Charge transfer with four strictly correlated electrons on 9 sites of a square lattice

A finite lattice model has four electrons, at most one per site. The sites are A (0,0), B (1,0), C (0,1), D (5,0), E (6,0), F (5,1), G (4,2), H (5,2), J (5,3):

  A B       D E
  C         F
          G H
            J

The gate-screened pair energy 100(1/r − 1/√(r² + 9)) is rounded to w = 68, 41, 22, 18, 11, 10, 9, 6, 5, 5, 4, 3, 3, 2, 2, 2, 2 at squared distances r² = 1, 2, 4, 5, 8, 9, 10, 13, 16, 17, 20, 25, 26, 29, 34, 36, 37. For 0 ≤ x ≤ 0.7 the mean occupations are ρ = A 0.5, B x, C 0.1 + x, D 0.9 − x, E 0.1 + x, F 0.7 − x, G 1 − x, H 0.4, J 0.3. A plan is a mixture of configurations (lists of occupied sites) with these means, and V(x) is the least mean repulsion of any plan.

The pair energies are
   B  C D  E  F  G  H  J
A 68 68 3  2  3  4  2  2
B    41 5  3  5  6  4  3
C       3  2  3  5  3  2
D         68 68 18 22 10
E            41 11 18  9
F               41 68 22
G                  68 41
H                     68

Lower bounds. For a potential u on the sites, let c be the least of repulsion minus summed u over the 126 configurations. Averaging over a plan gives V(x) ≥ c + Σ u_i ρ_i(x), a line of slope u_B + u_C + u_E − u_D − u_F − u_G. Each u below is optimal at the stated x, and a configuration that attains c is in brackets.
1. At x = 0, u = (0, 5, 1, 98, 63, 165, 116, 145, 63) has c = 137 − 379 = −242 (ADFG) and Σuρ = 403 − 310x, so V ≥ 161 − 310x.
2. At x = 0.7, u = (49, 25, 23, 27, 23, 18, 8, 11, 0) has c = 94 − 105 = −11 (ABEG) and Σuρ = 78.4 + 18x, so V ≥ 67.4 + 18x.
3. Lines 1 and 2 cross at x ≈ 0.29, where u = (0, 5, 1, 50, 21, 74, 45, 60, 21) has c = 117 − 155 = −38 (ADGH) and Σuρ = 174.3 − 142x, so V ≥ 136.3 − 142x.
4. Lines 1 and 3 cross at x ≈ 0.15, where u = (0, 5, 1, 98, 63, 122, 93, 102, 63) has c = 137 − 313 = −176 (ADFG) and Σuρ = 332.7 − 244x, so V ≥ 156.7 − 244x.
5. Lines 2 and 3 cross at x ≈ 0.43, where u = (23, 0, 24, 12, 3, 35, 26, 27, 2) has c = 101 − 86 = 15 (ACDH) and Σuρ = 86.9 − 46x, so V ≥ 101.9 − 46x.
6. Lines 1 and 4 cross at x ≈ 0.07, where u = (0, 5, 1, 98, 63, 142, 93, 122, 63) has c = 137 − 333 = −196 (ADFG) and Σuρ = 354.7 − 264x, so V ≥ 158.7 − 264x.
7. Lines 3 and 5 cross at x ≈ 0.36, where u = (0, 5, 1, 29, 19, 53, 43, 56, 19) has c = 78 − 91 = −13 (ADGJ) and Σuρ = 136.3 − 100x, so V ≥ 123.3 − 100x.
8. Lines 2 and 5 cross at x ≈ 0.54, where u = (48, 25, 22, 30, 23, 33, 23, 26, 0) has c = 104 − 129 = −25 (ABDH) and Σuρ = 112 − 16x, so V ≥ 87 − 16x.
9. Lines 3 and 7 cross at x ≈ 0.31, where u = (0, 5, 1, 33, 21, 57, 45, 60, 21) has c = 117 − 138 = −21 (ADGH) and Σuρ = 147.1 − 108x, so V ≥ 126.1 − 108x.
10. Lines 5 and 7 cross at x ≈ 0.40, where u = (0, 4, 1, 26, 17, 50, 41, 53, 17) has c = 78 − 84 = −6 (ADGJ) and Σuρ = 127.5 − 95x, so V ≥ 121.5 − 95x.
11. Lines 5 and 8 cross at x ≈ 0.50, where u = (23, 0, 23, 12, 3, 34, 24, 25, 1) has c = 101 − 83 = 18 (ACDH) and Σuρ = 83 − 44x, so V ≥ 101 − 44x.
12. Lines 2 and 8 cross at x ≈ 0.58, where u = (48, 25, 22, 29, 22, 21, 11, 14, 0) has c = 104 − 116 = −12 (ABDH) and Σuρ = 85.8 + 8x, so V ≥ 73.8 + 8x.
13. Lines 2 and 12 cross at x = 0.64, where u = (49, 25, 23, 29, 23, 20, 10, 13, 0) has c = 94 − 107 = −13 (ABEG) and Σuρ = 84.4 + 12x, so V ≥ 71.4 + 12x.

Upper bounds. At both ends, and wherever the highest line changes, a plan attains it:
x = 0: 0.3 ADGH + 0.3 DFGJ + 0.2 ADFG + 0.1 CDFG + 0.1 EFGH costs 0.3·117 + 0.3·200 + 0.2·137 + 0.1·138 + 0.1·247 = 161.
Lines 1 and 6, x = 2.3/46 = 0.05: 0.35 ADGH + 0.2 DFGJ + 0.15 ADFG + 0.1 CDFG + 0.1 EFGJ + 0.05 BEFG + 0.05 CDFH costs 0.35·117 + 0.2·200 + 0.15·137 + 0.1·138 + 0.1·165 + 0.05·107 + 0.05·167 = 145.5.
Lines 6 and 4, x = 2/20 = 0.1: 0.4 ADGH + 0.1 ADFG + 0.1 BEFG + 0.1 CDFG + 0.1 CDFJ + 0.1 DFGJ + 0.1 EFGJ costs 0.4·117 + 0.1·137 + 0.1·107 + 0.1·138 + 0.1·108 + 0.1·200 + 0.1·165 = 132.3.
Lines 4 and 3, x = 20.4/102 = 0.2: 0.4 ADGH + 0.2 BEFG + 0.2 CDFJ + 0.1 AEFG + 0.1 CDGJ costs 0.4·117 + 0.2·107 + 0.2·108 + 0.1·102 + 0.1·79 = 107.9.
Lines 3 and 9, x = 10.2/34 = 0.3: 0.3 AEFG + 0.2 ADGH + 0.2 BCDH + 0.2 CDGJ + 0.1 BEFJ costs 0.3·102 + 0.2·117 + 0.2·78 + 0.2·79 + 0.1·83 = 93.7.
Lines 9 and 7, x = 2.8/8 = 0.35: 0.3 AEFG + 0.3 BCDH + 0.15 CDGJ + 0.1 ADGJ + 0.1 AEGH + 0.05 BEFJ costs 0.3·102 + 0.3·78 + 0.15·79 + 0.1·78 + 0.1·105 + 0.05·83 = 88.3.
Lines 7 and 10, x = 1.8/5 = 0.36: 0.32 BCDH + 0.3 AEFG + 0.12 ADGJ + 0.1 CDGJ + 0.08 AEGH + 0.04 BEGJ + 0.04 CEFJ costs 0.32·78 + 0.3·102 + 0.12·78 + 0.1·79 + 0.08·105 + 0.04·73 + 0.04·79 = 87.3.
Lines 10 and 5, x = 19.6/49 = 0.4: 0.4 BCDH + 0.3 AEFG + 0.2 AEGJ + 0.1 CDGJ costs 0.4·78 + 0.3·102 + 0.2·69 + 0.1·79 = 83.5.
Lines 5 and 11, x = 0.9/2 = 0.45: 0.35 BCDH + 0.2 AEFG + 0.2 AEGJ + 0.1 BCEG + 0.05 ACDH + 0.05 ADGJ + 0.05 CEFJ costs 0.35·78 + 0.2·102 + 0.2·69 + 0.1·68 + 0.05·101 + 0.05·78 + 0.05·79 = 81.2.
Lines 11 and 8, x = 14/28 = 0.5: 0.3 BCDH + 0.2 AEGJ + 0.2 BCEG + 0.1 ACDH + 0.1 AEFG + 0.1 AEFJ costs 0.3·78 + 0.2·69 + 0.2·68 + 0.1·101 + 0.1·102 + 0.1·79 = 79.
Lines 8 and 12, x = 13.2/24 = 0.55: 0.3 BCEG + 0.2 BCDH + 0.15 ACDH + 0.15 AEFJ + 0.15 AEGJ + 0.05 ABEH costs 0.3·68 + 0.2·78 + 0.15·101 + 0.15·79 + 0.15·69 + 0.05·97 = 78.2.
Lines 12 and 13, x = 2.4/4 = 0.6: 0.3 BCEG + 0.2 ACDH + 0.1 ABEH + 0.1 AEFJ + 0.1 AEGJ + 0.1 BCDJ + 0.1 BCEH costs 0.3·68 + 0.2·101 + 0.1·97 + 0.1·79 + 0.1·69 + 0.1·64 + 0.1·71 = 78.6.
Lines 13 and 2, x = 4/6 = 2/3: 0.3 BCEG + 7/30 ACDJ + 0.2 BCEH + 1/6 ABEH + 1/30 ACEH + 1/30 AEFJ + 1/30 AEGJ costs 0.3·68 + (7/30)·88 + 0.2·71 + (1/6)·97 + (1/30)·95 + (1/30)·79 + (1/30)·69 = 79.4.
x = 0.7: 0.3 BCEG + 0.2 ABEH + 0.2 ACDJ + 0.1 ACEH + 0.1 BCEH + 0.1 BCEJ costs 0.3·68 + 0.2·97 + 0.2·88 + 0.1·95 + 0.1·71 + 0.1·60 = 80.
Mixing neighbouring plans attains it in between, so V is exact throughout. Its greatest sag below its end-to-end chord is 32.59, and relative to that the largest gap was 71% with 2 lines, 21% with 3 or 4, 6.3% with 5 or 6, 3.9% with 7, 1.9% with 8 to 11 and 0.49% with 12.

At a kink two potentials are optimal, so their difference stops a combination of counts n from fluctuating:
x | slope | in every optimal plan
0.05 | −310 → −264 | n(FGH) = 2
0.1 | −264 → −244 | n(FH) = 1
0.2 | −244 → −142 | 8n(ABC) + n(EHJ) = 9
0.3 | −142 → −108 | n(DF) = 1
0.35 | −108 → −100 | 2n(ABC) + n(EGJ) = 4
0.36 | −100 → −95 | 3n(AC) + 2n(B) + n(EGJ) = 5
0.4 | −95 → −46 | 38n(AC) + 11n(B) + n(DE) − 11n(H) = 39, and also n(AC) = 1
0.45 | −46 → −44 | 2n(GH) + n(CFJ) = 3
0.5 | −44 → −16 | 26n(AB) + 21n(E) + 19n(D) + 2n(H) = 47, and also n(AB) = 1
0.55 | −16 → 8 | 12n(FGH) + n(DE) = 13
0.6 | 8 → 12 | 2n(ACE) + n(BDJ) = 5
2/3 | 12 → 18 | n(DFGH) = 1
For any bias b between −244 and −142, V(x) − bx is least at x = 0.2.